Bottom of the lowest band, from local energies, in a rectangular lattice with plane group pm

A particle in the infinite continuum has H = −∇² + V, where

V = 2.5 C₁ − 2.5 C₂ − 2.5 C₃
C₁ = cos y
C₂ = sin y
C₃ = cos x cos y

The coordinates are the phases bᵢ·r of the cell's reciprocal basis, so ∇² = ∂x² + 2∂y², with energies in units of ħ²b₁²/2m. Reciprocal vectors G = (h, j) have integer entries, and |G|² = h² + 2j². Bound the least energy E₀, which is measured from V's mean.

Bounds are rounded outwards (lower ones down, upper ones up). Percentages come from the printed numbers.

Term by term V ≥ −(2.5×1 + 2.5×1 + 2.5×1) = −7.5, and subdividing the cell proves V ≥ v = −5.6. To improve on E₀ ≥ −5.6, write H = (∇ + ∇S)†·(∇ + ∇S) + ε, with S real and periodic. Here ε = V + ∇²S − |∇S|² is the local energy of exp(−S). The first term is nonnegative and annihilates exp(−S), so min ε ≤ E₀ ≤ max ε (Barta).

Build S from C₁, C₂ and C₃. Each symmetrized wave C below has −∇²C = tC, so its coefficient in ∇Cᵢ·∇Cⱼ is that in CᵢCⱼ times (tᵢ + tⱼ − t)/2.

wave | t | size at most
C₁ | 2 | 1
C₂ | 2 | 1
C₃ | 3 | 1
C₄ = cos x | 1 | 1
C₅ = cos 2x | 4 | 1
C₆ = cos 2y | 8 | 1
C₇ = sin 2y | 8 | 1
C₈ = cos x cos 2y | 9 | 1
C₉ = cos x sin 2y | 9 | 1
C₁₀ = cos 2x cos 2y | 12 | 1

C₁² = 1/2 + (1/2) C₆, so |∇C₁|² = 1 − C₆
C₁C₂ = (1/2) C₇, so ∇C₁·∇C₂ = −C₇
C₁C₃ = (1/2) C₄ + (1/2) C₈, so ∇C₁·∇C₃ = C₄ − C₈
C₂² = 1/2 − (1/2) C₆, so |∇C₂|² = 1 + C₆
C₂C₃ = (1/2) C₉, so ∇C₂·∇C₃ = −C₉
C₃² = 1/4 + (1/4) C₅ + (1/4) C₆ + (1/4) C₁₀, so |∇C₃|² = 3/4 + (1/4) C₅ − (1/4) C₆ − (3/4) C₁₀

For S = s₁C₁ + s₂C₂ + s₃C₃, ε has mean −s₁² − s₂² − 0.75 s₃², and its terms include C₁ times 2.5 − 2 s₁, C₂ times −2.5 − 2 s₂ and C₃ times −2.5 − 3 s₃.

The coefficients 1.25, −1.25 and −5/6 would make ∇²S cancel V. Tuned for a term-by-term estimate, S = −0.33 C₂ − 0.66 C₃ gives
ε = −0.4356 + 2.5 C₁ − 1.84 C₂ − 0.52 C₃ − 0.1089 C₅ + 0.4356 C₉ + 0.3267 C₁₀.
The waves add up to at most 5.732 in size, so E₀ ≥ −6.17, which is no better than v.

Tuned for the true minimum, S = 0.24 C₁ − 0.51 C₂ − 0.65 C₃ gives
ε = −0.634575 + 2.02 C₁ − 1.48 C₂ − 0.55 C₃ + 0.312 C₄ − 0.105625 C₅ − 0.096875 C₆ − 0.2448 C₇ − 0.312 C₈ + 0.663 C₉ + 0.316875 C₁₀.
At (π, π), ε ≈ −3.09, and subdivision proves −3.16 ≤ ε ≤ 3.0 everywhere.

Since min ε is concave in S, it can be maximized numerically, and then proved by subdivision. The listed waves join S in order of their terms' sizes in the last ε above. The shortfall is measured from the upper end of −2.5273 ≤ E₀ ≤ −2.5272, which Ritz's method and a Schur complement give in 475 fully symmetric functions (the ground state is positive, so it has that symmetry).

waves in S | rounded coefficients of C₁, C₂, C₃ | E₀ ≥ | relative shortfall | time
C₁, C₂ and C₃ | 0.24, −0.51, −0.64 | −3.16 | 25% | 30 ms
+ C₉, C₁₀ | 0.40, −0.63, −0.71 | −2.97 | 18% | 44 ms
+ C₄, C₇, C₈ | 0.82, −0.64, −0.38 | −2.68 | 6.0% | 89 ms
+ C₅, C₆ | 0.75, −0.64, −0.42 | −2.64 | 4.5% | 75 ms
+ 10 more from the previous row's ε | 0.87, −0.71, −0.48 | −2.560 | 1.3% | 0.2 s
+ 20 more from the previous row's ε | 0.95, −0.77, −0.51 | −2.538 | 0.43% | 0.9 s

The dual of the first row minimizes the energy over densities subject only to the uncertainty relation ⟨−∇²⟩ ≥ ⟨C₁⟩²/⟨1 − C₆⟩ and those for other mixtures of C₁, C₂ and C₃. These means are uncertified:

mean of | relaxed density | ground state
C₁ | −0.66 | −0.66
C₂ | 0.42 | 0.40
C₃ | 0.54 | 0.48
−∇² | 0.89 | 1.3

Second-order perturbation theory gives −2.5²×(1/2)/2 − 2.5²×(1/2)/2 − 2.5²×(1/4)/3 ≈ −3.646, which is provably too low, by about 44% of |E₀|.